A particle in a polyiamond of 43 triangles

·· ·· ·· ▲A ·· ·· ·· ·· ·· ·· ··
·· ▼B ▲C ▼D ▲E ·· ▲F ·· ·· ·· ··
▼G ▲H ▼I ▲J ▼K ▲L ▼M ▲N ▼O ▲P ··
·· ▼Q ▲R ▼S ▲T ▼U ▲V ▼W ▲X ▼Y ▲Z
▼a ▲b ▼c ▲d ▼e ▲f ▼g ▲h ▼i ▲j ··
·· ▼k ▲l ▼m ▲n ▼o ▲p ▼q ·· ·· ··

These equilateral triangles of side 1 are joined along their common edges. Bound the lowest eigenvalue λ₁ of the continuum −∇² with hard walls. How much must be known about the higher levels?

Bounds are rounded outwards (lower ones down, upper ones up), and the tabulated levels μ are rounded down and Ritz values up. Gaps come from the printed bounds.

The area is 43√3/4, so Faber–Krahn gives λ₁ ≥ 0.9757. Along the three lattice directions, chord lengths ℓ are at most (5, 5, 5) in L, T, U and e; (5, 5, 4) in J, K, M, S, V, d, f, g and h; (5, 4, 4) in N, R, W, X, c, i, m, o, p and q. Each chord costs at least π²/ℓ², |∇ψ|² is 2/3 of the three squared derivatives' sum, and no triangle, listed or not, has a smaller Σ1/ℓ² than the first, so λ₁ ≥ (2π²/3)(1/25 + 1/25 + 1/25) ≥ 0.7895.

Crouzeix–Raviart functions are linear on each triangle and match only at edge midpoints. Their lowest level μ obeys μu = 16u − 4s, where s sums u over the other edges of an edge's two triangles. By Collatz–Wielandt, the largest s/u for any positive u on the 53 inner edges bounds μ from below:

edge | u | s | s/u ≤
AD | 12 | 22 + 20 = 42 | 3.500
BC | 15 | 22 + 34 = 56 | 3.734
CD | 22 | 12 + 15 + 34 + 20 = 81 | 3.682
CI | 34 | 15 + 22 + 35 + 55 = 127 | 3.736
DE | 20 | 12 + 22 + 40 = 74 | 3.700
EK | 40 | 20 + 63 + 66 = 149 | 3.725
FM | 29 | 60 + 47 = 107 | 3.690
GH | 17 | 35 + 25 = 60 | 3.530
HI | 35 | 34 + 17 + 25 + 55 = 131 | 3.743
HQ | 25 | 17 + 35 + 40 = 92 | 3.680
IJ | 55 | 34 + 35 + 63 + 73 = 205 | 3.728
JK | 63 | 40 + 55 + 73 + 66 = 234 | 3.715
JS | 73 | 55 + 63 + 68 + 86 = 272 | 3.727
KL | 66 | 40 + 63 + 60 + 82 = 245 | 3.713
LM | 60 | 29 + 66 + 82 + 47 = 224 | 3.734
LU | 82 | 66 + 60 + 92 + 88 = 306 | 3.732
MN | 47 | 29 + 60 + 31 + 56 = 176 | 3.745
NO | 31 | 47 + 56 + 13 = 116 | 3.742
NW | 56 | 47 + 31 + 75 + 56 = 209 | 3.733
OP | 13 | 31 + 17 = 48 | 3.693
PY | 17 | 13 + 35 + 14 = 62 | 3.648
QR | 40 | 25 + 68 + 55 = 148 | 3.700
RS | 68 | 73 + 40 + 55 + 86 = 254 | 3.736
Rc | 55 | 40 + 68 + 40 + 58 = 206 | 3.746
ST | 86 | 73 + 68 + 92 + 88 = 321 | 3.733
TU | 92 | 82 + 86 + 88 + 88 = 344 | 3.740
Te | 88 | 86 + 92 + 73 + 78 = 329 | 3.739
UV | 88 | 82 + 92 + 75 + 80 = 329 | 3.739
VW | 75 | 56 + 88 + 80 + 56 = 280 | 3.734
Vg | 80 | 88 + 75 + 74 + 62 = 299 | 3.738
WX | 56 | 56 + 75 + 35 + 42 = 208 | 3.715
XY | 35 | 17 + 56 + 42 + 14 = 129 | 3.686
Xi | 42 | 56 + 35 + 43 + 23 = 157 | 3.739
YZ | 14 | 17 + 35 = 52 | 3.715
ab | 16 | 40 + 19 = 59 | 3.688
bc | 40 | 55 + 16 + 19 + 58 = 148 | 3.700
bk | 19 | 16 + 40 + 12 = 68 | 3.579
cd | 58 | 55 + 40 + 73 + 49 = 217 | 3.742
de | 73 | 88 + 58 + 49 + 78 = 273 | 3.740
dm | 49 | 58 + 73 + 24 + 28 = 183 | 3.735
ef | 78 | 88 + 73 + 74 + 57 = 292 | 3.744
fg | 74 | 80 + 78 + 57 + 62 = 277 | 3.744
fo | 57 | 78 + 74 + 31 + 29 = 212 | 3.720
gh | 62 | 80 + 74 + 43 + 33 = 230 | 3.710
hi | 43 | 42 + 62 + 33 + 23 = 160 | 3.721
hq | 33 | 62 + 43 + 17 = 122 | 3.697
ij | 23 | 42 + 43 = 85 | 3.696
kl | 12 | 19 + 24 = 43 | 3.584
lm | 24 | 49 + 12 + 28 = 89 | 3.709
mn | 28 | 49 + 24 + 31 = 104 | 3.715
no | 31 | 57 + 28 + 29 = 114 | 3.678
op | 29 | 57 + 31 + 17 = 105 | 3.621
pq | 17 | 33 + 29 = 62 | 3.648

So μ ≥ 16 − 4×206/55 = 56/55, from Rc. Liu's bound 1/λ₁ ≤ 1/μ + (0.1893h)² allows for what such functions miss on triangles of side h. With h = 1 it gives λ₁ ≥ 0.9823. From above, take a continuous piecewise linear ψ with these values on the lattice with h = 1/2, where dots lie on the wall:

                 ·
               ·   ·
     ·   ·   ·   1   ·       ·
       ·   1   3   3   ·   ·   ·
 ·   ·   ·   5   7   6   ·   3   ·   ·   ·
   ·   2   6  10  12  11   9   8   5   3   ·
     ·   4  10  14  17  16  14  11   7   3   ·
       ·   7  14  18  20  19  15  10   5   1   ·
 ·   ·   ·  10  16  20  20  18  13   7   ·   ·   ·
   ·   2   6  12  16  18  17  13   8   3   ·
     ·   3   7  11  13  13  11   7   ·   ·   ·
       ·   3   5   7   7   6   4   ·
         ·   ·   ·   ·   ·   ·   ·

With Σψ² = 7500 and Σψψ′ = 20680 over neighbouring pairs, λ₁ ≤ 32(22500 − 20680)/(22500 + 20680) ≤ 1.349. On finer meshes, the same two methods give:

h | edges | μ | lower | upper | gap/upper | time
1/2 | 235 | 1.1868 | 1.174 | 1.339 | 12% | 10 ms
1/4 | 986 | 1.226 | 1.222 | 1.285 | 4.9% | 20 ms
1/8 | 4036 | 1.241 | 1.240 | 1.266 | 2.1% | 70 ms
1/16 | 16328 | 1.24824 | 1.2480 | 1.2579 | 0.79% | 0.8 s (also bounding λ₂ to λ₅)

The finest mesh also proves λ₂ ≥ ρ = 2.74. For a normalized trial state u of energy Λ < ρ and a field σ with div σ = −Λu, let η² = ∫|σ − ∇u|². Lehmann–Goerisch gives 1/λ₁ ≤ 1/Λ + ρη²/(Λ²(ρ − Λ)).

degree | triangles | η² | lower | upper Λ | gap/upper | time
2 | 172 | 0.0184 | 1.232 | 1.266 | 2.7% | 20 ms
4 | 172 | 0.0048 | 1.2471 | 1.2559 | 0.70% | 30 ms
2 | 312, graded | 0.0024 | 1.2505 | 1.2550 | 0.36% | 20 ms
4 | 452, graded | 2.22×10⁻⁵ | 1.252867 | 1.2529089 | 0.0033% | 80 ms

Keep degree 4 without grading, whose lowest Ritz values are 1.2559, 2.767, 3.224 and 4.881. With n states, ρ must bound level n + 1 and exceed the n-th of these.

n | source of ρ | ρ | λ₁ ≥ | gap/1.2559
1 | two equal discs (Krahn–Szegő) | 1.95 | 1.242 | 1.1%
1 | h = 1/2 | 2.54 | 1.2464 | 0.76%
1 | h = 1/4 | 2.68 | 1.2469 | 0.72%
1 | h = 1/16 | 2.74 | 1.2471 | 0.70%
2 | h = 1/16 | 3.20 | 1.2480 | 0.63%
4 | h = 1/16 | 5.18 | 1.2495 | 0.51%